Stacking of close-packed layers, with V₂, V₃, V₅ and V₆

An infinite stack of close-packed layers has each layer in position A, B or C, unlike the one below. Let δₖ be 1 if layers i − k and i have the same position, and 0 otherwise. The energy is the sum over i of w = V₂δ₂ + V₃δ₃ + V₅δ₅ + V₆δ₆. Bound the least energy per layer, E₀, over all sequences, for (V₂, V₃, V₅, V₆) = (5, −6, −1, 4), (−2, 2, 5, 2) and (−8, −8, 1, 5).

Call a layer h if its two neighbours have the same position, and c otherwise. Then δ₂ = 1 after h, δ₃ = 1 after cc, δ₅ = 1 after ccch, cchh, chhc, hccc or hhcc and δ₆ = 1 after ccccc, cchcc, chcch, chchh, chhhc, hcchc, hchch, hchhh, hhchc, hhhch or hhhhh. A sequence is a walk v → v′ on 16 states, the last four symbols, and w(x) is the cost of appending x. For any function u, u(v′) − u(v) telescopes, so E₀ ≥ min [w + u(v′) − u(v)] over all steps. Any cycle's mean cost is an upper bound, and the best u reaches the minimum mean cycle.

For (5, −6, −1, 4), no step is cheaper than appending c to chcc, so E₀ ≥ −6 − 1 = −7. Let fₖ(v) = min [w + fₖ₋₁(v′)], with f₀ = 0, be the least cost of k steps from v.

v | w(c) | w(h) | f₁ | f₂ | f₃ | f₄ | f₅
cccc | −2 | 4 | −2 | −4 | −6 | −8 | −11
ccch | 0 | 4 | 0 | −2 | −9 | −15 | −17
cchc | −2 | 5 | −2 | −9 | −15 | −17 | −19
cchh | −1 | 5 | −1 | −8 | −15 | −21 | −23
chcc | −7 | 9 | −7 | −13 | −15 | −17 | −19
chch | 0 | 9 | 0 | −6 | −13 | −19 | −21
chhc | −7 | 5 | −7 | −14 | −20 | −22 | −24
chhh | 4 | 5 | 4 | −3 | −10 | −16 | −18
hccc | −6 | 4 | −6 | −8 | −10 | −12 | −14
hcch | 4 | 4 | 4 | 2 | −5 | −11 | −17
hchc | −6 | 9 | −6 | −13 | −19 | −21 | −23
hchh | −1 | 9 | −1 | −8 | −15 | −21 | −23
hhcc | −7 | 5 | −7 | −13 | −15 | −17 | −19
hhch | 4 | 5 | 4 | −2 | −9 | −15 | −17
hhhc | −7 | 9 | −7 | −14 | −20 | −22 | −24
hhhh | 0 | 9 | 0 | −7 | −14 | −20 | −22

Cutting the walk into free pieces of k steps gives E₀ ≥ min fₖ/k = −7, −7, −20/3, −11/2, −24/5. Karp's algorithm finds the cycle (cccch) = 10H, which gives E₀ ≤ −11/5, leaving gaps of 43%, 43%, 40%, 29%, 23%. Gaps are relative to the full range of the energy per layer, from the minimum to the maximum mean cycle, 56/5. Take u = min [fₖ + (11/5)k] over k = 0 to 5. Then no excess Δ = w + u(v′) − u(v) + 11/5 is negative:

v | u | Δ(c) | Δ(h)
cccc | 0 | 1/5 | 0
ccch | −31/5 | 0 | 1/5
cchc | −42/5 | 0 | 27/5
cchh | −61/5 | 0 | 61/5
chcc | −43/5 | 0 | 69/5
chch | −51/5 | 0 | 46/5
chhc | −67/5 | 0 | 72/5
chhh | −36/5 | 0 | 16/5
hccc | −19/5 | 0 | 19/5
hcch | −6 | 19/5 | 0
hchc | −62/5 | 0 | 67/5
hchh | −61/5 | 0 | 81/5
hhcc | −43/5 | 0 | 49/5
hhch | −31/5 | 0 | 6/5
hhhc | −67/5 | 0 | 92/5
hhhh | −56/5 | 0 | 56/5

Δ vanishes along ccch → cchc → chcc → hccc → cccc → ccch, which repeats (cccch), the polytype 10H with layers ABCABCBACB, so E₀ = (V₂ + 3V₃ + 2V₅ + V₆)/5 = −11/5. No other cycle ties. A cheapest fault, …(cccch) ccccch (cccch)…, pays 1/5 on cccc → cccc. Now vary V₃ alone. As E₀ is concave, certificates at the crossings and limits (not shown) prove the whole table.

a ground state | E₀ | range
(c) = 3C | 4 + V₃ | V₃ ≤ −13/2
(cccch) = 10H | (7 + 3V₃)/5 | −13/2 ≤ V₃ ≤ −17/3
(cccchh) = 18R | (5 + 3V₃)/6 | −17/3 ≤ V₃ ≤ 5/3
(ccchh) = 5H | (5 + 2V₃)/5 | 5/3 ≤ V₃ ≤ 5
(chh) = 9R | 3 | V₃ ≥ 5

For (−2, 2, 5, 2), no step is cheaper than appending h to cchc, so E₀ ≥ −2.

v | w(c) | w(h) | f₁ | f₂ | f₃ | f₄
cccc | 4 | 3 | 3 | 3 | 1 | 1
ccch | 0 | 3 | 0 | −2 | −2 | −2
cchc | 4 | −2 | −2 | −2 | −2 | −4
cchh | 5 | −2 | −2 | −4 | −4 | −4
chcc | 7 | 0 | 0 | 2 | 0 | −1
chch | 0 | 0 | 0 | 0 | −2 | −2
chhc | 7 | −2 | −2 | −4 | −4 | −6
chhh | 2 | −2 | −2 | −2 | −2 | −4
hccc | 2 | 3 | 2 | 3 | 1 | 1
hcch | 2 | 3 | 2 | 0 | −1 | −1
hchc | 2 | 0 | 0 | 0 | 0 | −2
hchh | 5 | 0 | 0 | −2 | −2 | −2
hhcc | 7 | −2 | −2 | 0 | −2 | −3
hhch | 2 | −2 | −2 | −2 | −4 | −4
hhhc | 7 | 0 | 0 | −2 | −2 | −4
hhhh | 0 | 0 | 0 | 0 | −2 | −2

So E₀ ≥ min fₖ/k = −2, −2, −4/3, −3/2. Karp's algorithm finds the cycle (chhhh) = 15R, which gives E₀ ≤ −4/5, leaving gaps of 21%, 21%, 9.2%, 12%. Gaps are relative to the full range, 29/5. Take u = min [fₖ + (4/5)k] over k = 0 to 4. Then no excess Δ = w + u(v′) − u(v) + 4/5 is negative:

v | u | Δ(c) | Δ(h)
cccc | 0 | 24/5 | 17/5
ccch | −2/5 | 0 | 9/5
cchc | −6/5 | 6 | 0
cchh | −12/5 | 27/5 | 0
chcc | 0 | 39/5 | 4/5
chch | 0 | 4/5 | 2/5
chhc | −14/5 | 47/5 | 0
chhh | −6/5 | 16/5 | 0
hccc | 0 | 14/5 | 17/5
hcch | 0 | 8/5 | 7/5
hchc | 0 | 14/5 | 4/5
hchh | −2/5 | 17/5 | 0
hhcc | −6/5 | 9 | 0
hhch | −8/5 | 22/5 | 0
hhhc | −4/5 | 37/5 | 0
hhhh | 0 | 0 | 4/5

Δ vanishes along hhhh → hhhc → hhch → hchh → chhh → hhhh, which repeats (chhhh), the polytype 15R with layers ABCBCBCACACABAB, so E₀ = (4V₂ + 2V₆)/5 = −4/5. No other cycle ties. A cheapest fault, …(chhhh) h (chhhh)…, pays 4/5 on hhhh → hhhh. Now vary V₆ alone.

a ground state | E₀ | range
(h) = 2H | V₆ − 2 | V₆ ≤ 2/3
(chhhh) = 15R | (2V₆ − 8)/5 | 2/3 ≤ V₆ ≤ 29/6
(chh) = 9R | 1/3 | V₆ ≥ 29/6

For (−8, −8, 1, 5), no step is cheaper than appending h to cchc, so E₀ ≥ −8.

v | w(c) | w(h) | f₁ | f₂ | f₃ | f₄ | f₅ | f₆ | f₇ | f₈
cccc | −3 | −7 | −7 | −14 | −22 | −30 | −33 | −37 | −45 | −52
ccch | 0 | −7 | −7 | −15 | −23 | −26 | −30 | −38 | −45 | −53
cchc | −3 | −8 | −8 | −11 | −18 | −25 | −32 | −40 | −48 | −53
cchh | 1 | −8 | −8 | −16 | −19 | −23 | −31 | −38 | −46 | −54
chcc | −7 | −3 | −7 | −15 | −22 | −29 | −37 | −45 | −48 | −52
chch | 0 | −3 | −3 | −8 | −15 | −23 | −30 | −37 | −45 | −53
chhc | −7 | −8 | −8 | −16 | −22 | −30 | −38 | −44 | −52 | −55
chhh | 5 | −8 | −8 | −11 | −15 | −23 | −30 | −38 | −46 | −52
hccc | −8 | −7 | −8 | −15 | −22 | −30 | −38 | −41 | −45 | −53
hcch | 5 | −7 | −7 | −15 | −23 | −26 | −30 | −38 | −45 | −53
hchc | −8 | −3 | −8 | −15 | −23 | −30 | −37 | −45 | −53 | −56
hchh | 1 | −3 | −3 | −11 | −15 | −21 | −29 | −37 | −43 | −51
hhcc | −7 | −8 | −8 | −15 | −23 | −31 | −37 | −45 | −48 | −53
hhch | 5 | −8 | −8 | −11 | −19 | −23 | −29 | −37 | −45 | −51
hhhc | −7 | −3 | −7 | −15 | −22 | −30 | −38 | −44 | −52 | −55
hhhh | 0 | −3 | −3 | −7 | −15 | −22 | −30 | −38 | −44 | −52

So E₀ ≥ min fₖ/k = −8, −8, −23/3, −31/4, −38/5, −15/2, −53/7, −7. Karp's algorithm finds the cycle (cccchhhh) = 24R, which gives E₀ ≤ −13/2, leaving gaps of 24%, 24%, 19%, 20%, 18%, 16%, 17%, 8.1%. Gaps are relative to the full range, 37/6. Take u = min [fₖ + (13/2)k] over k = 0 to 8. Then no excess Δ = w + u(v′) − u(v) + 13/2 is negative:

v | u | Δ(c) | Δ(h)
cccc | −4 | 7/2 | 0
ccch | −7/2 | 15/2 | 0
cchc | −5/2 | 0 | 0
cchh | −3 | 4 | 0
chcc | −6 | 0 | 6
chch | −1 | 0 | 9/2
chhc | −13/2 | 0 | 7/2
chhh | −3/2 | 13/2 | 0
hccc | −11/2 | 0 | 3/2
hcch | −7/2 | 25/2 | 0
hchc | −15/2 | 0 | 10
hchh | 0 | 1 | 2
hhcc | −6 | 0 | 1
hhch | −3/2 | 11/2 | 0
hhhc | −13/2 | 0 | 17/2
hhhh | 0 | 0 | 7/2

Δ vanishes along hhhh → hhhc → hhcc → hccc → cccc → ccch → cchh → chhh → hhhh, which repeats (cccchhhh), the polytype 24R with layers ABCABCBCBCABCACACABCABAB, so E₀ = (4V₂ + 3V₃ + 4V₅)/8 = −13/2. No other cycle ties. A cheapest fault, …(cccchhhh) cchhhh (cccchhhh)…, pays 1 on hhcc → hcch. Now vary V₅ alone.

a ground state | E₀ | range
(ccchh) = 5H | (5V₅ − 32)/5 | V₅ ≤ −8/5
(cccchh) = 18R | (5V₅ − 40)/6 | −8/5 ≤ V₅ ≤ −1
(cccchhhh) = 24R | (V₅ − 14)/2 | −1 ≤ V₅ ≤ 2
(cchhhh) = 18R | (V₅ − 20)/3 | 2 ≤ V₅ ≤ 34/5
(chhhh) = 15R | −22/5 | V₅ ≥ 34/5